An organic radical with 15 nuclei, in a field

An electron spin 1/2 has H = 500 Sᶻ + Σ A S·I (model values, MHz) with 2 × ¹H (I = 1/2, A = 60), 3 × ¹⁴N (I = 1, A = −2), 4 × ¹H (I = 1/2, A = −12) and 6 × ¹⁴N (I = 1, A = −30). Bound the lowest energy E at M = Sᶻ + Σ Iᶻ = −9/2, −1/2 and 7/2.

Bounds are rounded outwards (lower ones down, upper ones up), and the pieces' minima and the coefficients in Hψ/ψ are rounded down. Gains and percentages come from the printed bounds.

A star of bonds has no sign problem, so by Perron–Frobenius each group's total spin K is maximal in the lowest state, K = (1, 3, 2, 6). Give each a piece A S·K + βSᶻ − μm, with m = Sᶻ + Kᶻ. These sum to H − μM if Σβ = 500 + 3μ, and then E ≥ μM + the sum of their minima. Their lower Breit–Rabi levels are −A/4 − μm − ½√(A²(K+½)² + 2Aβm + β²), or AK/2 ± β/2 − μm in the stretched states m = ±(K+½). With μ = 0, β = (500, 0, 0, 0) gives E ≥ −283.375 − 3.000 − 12.000 − 90.000 = −388.375 at every M.

Barta's bound is E ≥ min Hψ/ψ for any ψ > 0, with the off-diagonal elements made negative. View a group as 2K qubits with n up, and take ψ = Π zⁿ. To the diagonal energy, flip-flops add −Σ|A|z(2K − n)/2 with the electron up, and −Σ|A|n/(2z) with it down.

M = −9/2. The basis state Sᶻ = −1/2, Kᶻ = (1, 3, −2, −6) gives E ≤ −(500 + 60×1 − 2×3 + 12×2 + 30×6)/2 = −379. With μ = 1.12 the minima are:
  A = 60, β = 448, at m = 1/2: −15 − 0.56 − ½√(90² + 26880 + 448²) ≥ −258.297
  A = −2, β = 32.36, at m = 5/2: 0.5 − 2.8 − ½√(7² − 323.6 + 32.36²) ≥ −16.198
  A = −12, β = 7, at m = −5/2 (stretched): −12 − 3.5 + 2.8 ≥ −12.700
  A = −30, β = 16, at m = −13/2 (stretched): −90 − 8 + 7.28 ≥ −90.720
So E ≥ −258.297 − 16.198 − 12.700 − 90.720 − 5.04 = −382.955. With z = (7.59, 7.46, 1.17, 1.06), Hψ/ψ is at least:
  electron up, Σn = 7: −394.04 + 257.7n₁ + 6.46n₂ + 1.02n₃ + 0.9n₄, least at (0, 0, 0, 7): −387.74
  electron down, Σn = 8: −325 − 33.953n₁ + 0.865n₂ + 0.871n₃ + 0.849n₄, least at (2, 0, 0, 6): −387.812
So E ≥ −387.812 by Barta. Diagonalizing 160 states certifies [−381.7125, −381.7124], with ⟨Kᶻ⟩ ≈ (0.99, 3.00, −2.00, −5.99).

M = −1/2. The basis state Sᶻ = −1/2, Kᶻ = (1, 3, 2, −6) gives E ≤ −(500 + 60×1 − 2×3 − 12×2 + 30×6)/2 = −355. With μ = 6.5 the minima are:
  A = 60, β = 251, at m = 1/2: −15 − 3.25 − ½√(90² + 15060 + 251²) ≥ −165.016
  A = −2, β = 21.5, at m = 5/2: 0.5 − 16.25 − ½√(7² − 215 + 21.5²) ≥ −24.356
  A = −12, β = 103, at m = 1/2: 3 − 3.25 − ½√(30² − 1236 + 103²) ≥ −50.928
  A = −30, β = 144, at m = −11/2: 7.5 + 35.75 − ½√(195² + 47520 + 144²) ≥ −119.754
So E ≥ −165.016 − 24.356 − 50.928 − 119.754 − 3.25 = −363.304. With z = (5.5, 8.2, 5.3, 1.5), Hψ/ψ is at least:
  electron up, Σn = 11: −451.4 + 195n₁ + 7.2n₂ + 25.8n₃ + 7.5n₄, least at (0, 6, 0, 5): −370.7
  electron down, Σn = 12: −325 − 35.455n₁ + 0.878n₂ + 4.867n₃ + 5n₄, least at (2, 6, 4, 0): −371.174
So E ≥ −371.174 by Barta. Diagonalizing 209 states certifies [−358.2813, −358.2812], with ⟨Kᶻ⟩ ≈ (0.99, 3.00, 1.96, −5.95).

M = 7/2. The basis state Sᶻ = −1/2, Kᶻ = (1, 3, 2, −2) gives E ≤ −(500 + 60×1 − 2×3 − 12×2 + 30×2)/2 = −295. With μ = 11 the minima are:
  A = 60, β = 147, at m = 1/2: −15 − 5.5 − ½√(90² + 8820 + 147²) ≥ −118.645
  A = −2, β = 17, at m = 5/2: 0.5 − 27.5 − ½√(7² − 170 + 17²) ≥ −33.481
  A = −12, β = 68, at m = 3/2: 3 − 16.5 − ½√(30² − 2448 + 68²) ≥ −41.231
  A = −30, β = 301, at m = −5/2: 7.5 + 27.5 − ½√(195² + 45150 + 301²) ≥ −173.433
So E ≥ −118.645 − 33.481 − 41.231 − 173.433 + 38.5 = −328.29. With z = (3.72, 33.3, 6.38, 3.15), Hψ/ψ is at least:
  electron up, Σn = 15: −818.12 + 141.6n₁ + 32.3n₂ + 32.28n₃ + 32.25n₄, least at (0, 0, 3, 12): −334.28
  electron down, Σn = 16: −325 − 38.065n₁ + 0.969n₂ + 5.059n₃ + 10.238n₄, least at (2, 6, 4, 4): −334.128
So E ≥ −334.28 by Barta. Diagonalizing 181 states certifies [−313.069, −313.068], with ⟨Kᶻ⟩ ≈ (0.96, 3.00, 1.92, −1.91).

Each bound's distance from the upper end of E's enclosure, relative to that end's gain below the basis state. The last two bounds optimize a log ψ that is quadratic in the n's:
M | gain | pieces | Barta | quadratic, lower | quadratic, upper
−9/2 | 2.7124 | 46% | 225% | −381.91 (7.3%) | −381.7122 (<0.01%)
−1/2 | 3.2812 | 153% | 393% | −358.80 (16%) | −358.2776 (0.11%)
7/2 | 18.068 | 84% | 117% | −315.83 (15%) | −313.051 (0.094%)